The transverse-field Ising model on a fan of 4 triangles, at Γ = 2

With Pauli matrices on 6 sites, H = C − Γ Σ Xᵢ and C = Σ J ZᵢZⱼ over 9 bonds:
J = 1 on 1–2, 1–6, 2–3, 2–6, 3–4, 3–6, 4–5, 4–6, 5–6
Bound the lowest energy E₀.

Bounds are rounded outwards (lower ones down, upper ones up), and the values g(b) are rounded down before they are summed. Errors come from the printed bounds.

C is least, −5, in 2 configurations, such as {1,3,5} down, which frustrates 2–6, 4–6. So −5 − 6×2 = −17 ≤ E₀ ≤ −12, the energy with every X = 1. Give each site half of its bonds' energy, of size at most ½Σ|J|. Xᵢ anticommutes with that, so E₀ ≥ −2×√(2² + 1²) − 3×√(2² + 1.5²) − √(2² + 2.5²) ≥ −15.174. That ignores frustration. Sharing out only 0.85C, and bounding the rest by C's minimum, E₀ ≥ −0.15×5 − 2×√(2² + 0.85²) − 3×√(2² + 1.275²) − √(2² + 2.125²) ≥ −15.130.

No off-diagonal element is positive, so E₀ ≥ min Hψ/ψ over configurations, for any ψ > 0 (Barta). Take ψ = r^(C/2) with r = 0.816. If flipping site i raises C by 2bᵢ, then Hψ/ψ = Σ g(bᵢ) with g(b) = −b/2 − 2×0.816ᵇ, which is at least −3.224 at b = 5, −2.587 at 3, −2.332 at 2, −2.132 at 1, −2 at 0, −1.951 at −1, −2.004 at −2, −2.181 at −3, −3.029 at −5. The worst configuration at each value of C:
C | configurations | down spins of the worst | Hψ/ψ
−5 | 2 | {1,3,5} | g(3) + 2g(2) + 3g(1) ≥ −13.647
−3 | 16 | {2,4} | 2g(3) + g(1) + 2g(0) + g(−1) ≥ −13.257
−1 | 20 | {1…5} | g(5) + 2g(0) + 3g(−1) ≥ −13.077
1 | 10 | {1,5} | 2g(2) + 3g(−1) + g(−3) ≥ −12.698
3 | 10 | {2} | g(3) + g(0) + g(−1) + g(−2) + 2g(−3) ≥ −12.904
5 | 4 | {1} | g(2) + g(−1) + g(−2) + 3g(−3) ≥ −12.83
9 | 2 | {} | 2g(−2) + 3g(−3) + g(−5) ≥ −13.58
So Barta's bound is E₀ ≥ −13.647.

The eigenvector certifies −12.87301 ≤ E₀ ≤ −12.87300. It has mean X ≈ 0.94, and weight ≈ 0.095 on the 2 minima of C. Optimized Barta and Rayleigh bounds, with sizes counted after symmetry, and errors from that upper end relative to the 0.873 that it gains below −12:
  log ψ ∝ C (1 parameter): −13.636 (87%) and −12.858 (1.7%)
  a weight per bond (5 parameters): −13.362 (56%) and −12.862 (1.3%)
  + ZᵢZⱼ at distance 2 (9 parameters): −12.924 (5.8%) and −12.87283 (0.019%)
  + any function of each bᵢ (14 parameters): −12.8782 (0.60%) and −12.87299 (<0.01%)
Minimizing ⟨H⟩ subject only to ⟨O†O⟩ ≥ 0 needs no enumeration. It gives −12.910 (4.2%; 31 moments) with O spanned by 1 and single Paulis, −12.910 (4.2%; 56 moments) with bond ZZ too and −12.87302 (<0.01%; 237 moments, 0.1 s) with all bond strings.

The two simple lower bounds at other fields, each retuned, with wC shared out among the sites and the rest bounded by C's minimum:
Γ | w | anticommutation ≥ | r | Barta ≥ | E₀ ≤
0.25 | 0.1 | −6.27 | 0.513 | −5.56 | −5.13
1 | 0.4 | −10.07 | 0.715 | −8.54 | −7.50
3 | 1 | −20.30 | 0.8643 | −19.20 | −18.62
10 | 1 | −60.75 | 0.953 | −60.41 | −60.21